Ising model on the pyrochlore lattice, with J₁, J₂, J₃, J₅ and h

The infinite pyrochlore lattice has sites (0,0,0), (1,1,0), (1,0,1), (0,1,1), repeated with periods (2,2,0), (2,0,2) and (0,2,2), with metric R² = x² + y² + z². Each site has a spin σ = ±1, and H = Σ J σᵢσⱼ − Σ h σᵢ, counting each pair once, with couplings labelled by symmetry class.

class | R² | example | pairs per site
1 | 2 | (0,0,0) to (1,1,0) | 3
2 | 6 | (0,0,0) to (2,−1,1) | 6
3 | 8 | (0,0,0) to (−2,2,0), no site at its midpoint | 3
5 | 14 | (0,0,0) to (3,2,1) | 12

Bound the ground-state energy per site, E₀, for (J₁, J₂, J₃, J₅, h) = (−4, 2, 2, 1, 4), (3, 1, −1, 1, 28), (12, 9, 10, 6, 237) and (8, 7, 5, 1, 144).

With spatial averages M = ⟨σ⟩ and C = ⟨σᵢσⱼ⟩, the energy per site is E = 3J₁C₁ + 6J₂C₂ + 3J₃C₃ + 12J₅C₅ − hM. An inequality that holds in every state of a small cluster can be averaged over all the cluster's symmetry images. That makes it a linear constraint on these moments in any configuration, periodic or not. Below, a, b, c, … are the values on a cluster's sites, in order, and brackets give the classes of their pairs. Each step adds a constraint that the last optimum violates, and minimizes E again. The steps were picked from a wider search, with the final certificate known.

For (−4, 2, 2, 1, 4), E = −4M − 12C₁ + 12C₂ + 6C₃ + 12C₅. Term by term, E ≥ −46 at the moments (M, C₁, C₂, C₃, C₅) = (1, 1, −1, −1, −1).
On the pair a (0,0,0), b (3,2,1) [in class 5], L₁ = ⟨(1−a)(1−b)⟩ = 1 − 2M + C₅ ≥ 0. It was −2 at the last optimum; now linear programming gives E ≥ −42 at (0, 1, −1, −1, −1).
On the triangle a (−1,−1,0), b (0,0,0), c (1,0,1) [ab, bc in class 1; ac in 2], ⟨(a−b+c)²⟩ = 3 − 4C₁ + 2C₂ ≥ 1, as the sum is odd, so L₂ = 1 − 2C₁ + C₂ ≥ 0. It was −2; now E ≥ −30 at (0, 0, −1, −1, −1).
On (3,1,−2), (0,0,0), (2,3,1) [all pairs in class 5], (a+b+c)² ≥ 1 gives L₃ = 1 + 3C₅ ≥ 0. It was −2; now E ≥ −70/3 at (1/3, 0, −1, −1, −1/3).
On (0,0,0), (−2,2,0), (−2,0,2) [all pairs in class 3], (a+b+c)² ≥ 1 gives L₄ = 1 + 3C₃ ≥ 0. It was −2; now E ≥ −58/3 at (1/3, 0, −1, −1/3, −1/3).
On (2,2,0), (1,0,1), (3,1,2) [all pairs in class 2], (a+b+c)² ≥ 1 gives L₅ = 1 + 3C₂ ≥ 0. It was −2; now E ≥ −46/3 at (1/3, 1/3, −1/3, −1/3, −1/3).
On the tetrahedron a (0,0,0), b (2,3,1), c (3,1,2), d (1,2,3) [bc, bd, cd in 2; ab, ac, ad in 5], ⟨(a+b+c+d−1)²⟩ = 5 − 8M + 6C₂ + 6C₅ ≥ 1, so L₆ = 2 − 4M + 3C₂ + 3C₅ ≥ 0. It was −4/3; now E ≥ −14 at (0, 1/3, −1/3, −1/3, −1/3).
The certificate is E + 14 = 6L₂ + 3L₃ + 2L₄ + L₅ + L₆, in which no term is negative. From above, a search of periodic cells suggests σ = −1 only where y ≡ 0, 1 mod 4 (8-site cell). Per cell 8 of 24, 32 of 48, 16 of 24 and 64 of 96 pairs are antiparallel, which matches the optimum, so E₀ = −14.
Relative to the ordering energy (a uniformly random configuration’s energy minus this one’s), 14, the gap went 229%, 200%, 114%, 67%, 38%, 9.5%, 0, and dropping one constraint reopens it to 57% (L₂), 43% (L₃), 29% (L₄), 14% (L₅) or 9.5% (L₆). For general couplings the multipliers are −3J₁/2 on L₂, (16J₅ − h)/4 on L₃, J₃ on L₄, (2J₁ + 8J₂ − h)/4 on L₅ and h/4 on L₆. Varying h alone, the proof holds for 0 ≤ h ≤ 8.

For (3, 1, −1, 1, 28), E = −28M + 9C₁ + 6C₂ − 3C₃ + 12C₅. With L₁ to L₆, E ≥ −30 at (1, −1, −1/3, 1, 1).
On (0,0,0), (1,1,0) [in class 1], L₇ = ⟨(1−a)(1−b)⟩ = 1 − 2M + C₁ ≥ 0. It was −2; now E ≥ −56/3 at (1/3, −1/3, 1/9, 1, −1/3).
On the regular tetrahedron a (0,0,0), b (1,1,0), c (1,0,1), d (0,1,1) [all pairs in class 1], ⟨(a+b+c+d−1)²⟩ = 5 − 8M + 12C₁ ≥ 1, so L₈ = 1 − 2M + 3C₁ ≥ 0. It was −2/3; now E ≥ −17 at (1/2, 0, 0, 1, 0).
The certificate is E + 17 = 6L₁ + 2L₆ + (3/2)L₇ + (5/2)L₈ + 3(1 − C₃). Take σ = −1 only where x − y − z ≡ 2 mod 4 (4-site cell). Per cell 6 of 12, 12 of 24, 0 of 12 and 24 of 48 pairs are antiparallel, which matches the optimum, so E₀ = −17.
Relative to the ordering energy, 17, the gap went 76%, 9.8%, 0, and dropping one constraint reopens it to 18% (L₁), 14% (L₆), 5.9% (L₇) or 9.8% (L₈). As C₅ = L₁ − (3/2)L₇ + (1/2)L₈, any configuration within ε of E₀ has −ε ≤ C₅ ≤ (1/5)ε.

For (12, 9, 10, 6, 237), E = −237M + 36C₁ + 54C₂ + 30C₃ + 72C₅. With L₁ to L₈, E ≥ −985/7 at (5/7, 3/7, −1/7, −1/3, 3/7).
On (0,0,0), (2,−1,1) [in class 2], L₉ = ⟨(1−a)(1−b)⟩ = 1 − 2M + C₂ ≥ 0. It was −4/7; now E ≥ −257/2 at (1/2, 0, 0, −1/3, 0).
On a (0,0,0), b (1,1,0), c (3,2,1), d (3,1,2), e (1,3,2) [ab, cd in 1; bc, ce in 2; bd, be, de in 3; ac, ad, ae in 5], ⟨(a+b+c+d+e−2)²⟩ = 9 − 20M + 4C₁ + 4C₂ + 6C₃ + 6C₅ ≥ 1, so L₁₀ = 4 − 10M + 2C₁ + 2C₂ + 3C₃ + 3C₅ ≥ 0. It was −2; now E ≥ −217/2 at (1/2, 0, 0, 1/3, 0).
On a (1,1,0), b (2,2,0), c (1,0,1), d (3,2,1), e (2,0,2), f (3,1,2), g (0,3,3) [ab, ac, bd, ce, df, ef in 1; ad, ae, bc, bf, cf, de in 2; af, be, cd in 3; ag, bg, cg, dg, eg, fg in 5], ⟨(a+b+c+d+e+f+g−4)²⟩ = 23 − 56M + 12C₁ + 12C₂ + 6C₃ + 12C₅ ≥ 1, so L₁₁ = 11 − 28M + 6C₁ + 6C₂ + 3C₃ + 6C₅ ≥ 0. It was −2; now E ≥ −201/2 at (1/2, 1/2, 0, 0, 0).
The certificate is E + 201/2 = (147/8)L₁ + (31/8)L₆ + (51/8)L₉ + 6L₁₀ + 4L₁₁. Take σ = −1 only at (0,0,0), (1,1,0), (1,0,1), (0,1,1), with periods (4,0,0), (0,4,0), (0,0,4) (16-site cell). Per cell 12 of 48, 48 of 96, 24 of 48 and 96 of 192 pairs are antiparallel, which matches the optimum, so E₀ = −201/2.
Relative to the ordering energy, 201/2, the gap went 40%, 28%, 8.0%, 0, and dropping one constraint reopens it to 10% (L₁), 5.1% (L₆), 3.6% (L₁₀) or 8.0% (L₁₁). Dropping just L₉ costs nothing. The simpler choice of σ = −1 only where x − y − z ≡ 2 mod 4 (4-site cell) has moments (1/2, 0, 0, 1, 0), so the certificate's nonzero term is L₁₀ = 2, and it lies 6·2 = 12 above the lower bound.

For (8, 7, 5, 1, 144), E = −144M + 24C₁ + 42C₂ + 15C₃ + 12C₅. With L₁ to L₁₁, E ≥ −71 at (1, 1, 1, −1/3, 1).
On (0,0,0), (−2,2,0) [in class 3], L₁₂ = ⟨(1−a)(1−b)⟩ = 1 − 2M + C₃ ≥ 0. It was −4/3; now E ≥ −66 at (1/2, 0, 0, 0, 1/2).
On a (1,1,0), b (2,2,0), c (1,0,1), d (0,1,1), e (2,0,2), f (0,2,2) [ab, ac, ad, cd, ce, df in 1; ae, af, bc, bd, cf, de in 2; be, bf, ef in 3], ⟨(a+b+c+d+e+f−3)²⟩ = 15 − 36M + 12C₁ + 12C₂ + 6C₃ ≥ 1, so L₁₃ = 7 − 18M + 6C₁ + 6C₂ + 3C₃ ≥ 0. It was −2; now E ≥ −191/3 at (2/3, 1/3, 1/3, 1/3, 4/9).
The certificate is E + 191/3 = 5L₇ + 23L₉ + 2L₁₁ + (11/2)L₁₂ + (7/6)L₁₃. Take σ = −1 only at (0,0,0), (2,2,0), (−1,3,0), (1,5,0), (1,−2,3), (−1,0,3), (2,1,3), (0,3,3), with periods (4,4,0), (4,−4,0), (2,0,6) (48-site cell). Per cell 48 of 144, 96 of 288, 48 of 144 and 160 of 576 pairs are antiparallel, which matches the optimum, so E₀ = −191/3.
Relative to the ordering energy, 191/3, the gap went 12%, 3.7%, 0, and dropping one constraint reopens it to 5.2% (L₇), 12% (L₉), 2.1% (L₁₁), 12% (L₁₂) or 3.7% (L₁₃). For general couplings the multipliers are (h − 12J₂ − 6J₃ − 20J₅)/2 on L₇, (h − 6J₁ − 6J₃ − 20J₅)/2 on L₉, 2J₅ on L₁₁, (6J₃ + h − 6J₁ − 12J₂ − 20J₅)/4 on L₁₂ and (6J₁ + 12J₂ + 6J₃ − 4J₅ − h)/12 on L₁₃. Varying h alone, the proof holds for 134 ≤ h ≤ 158.

The searches whose results were kept took 2 s.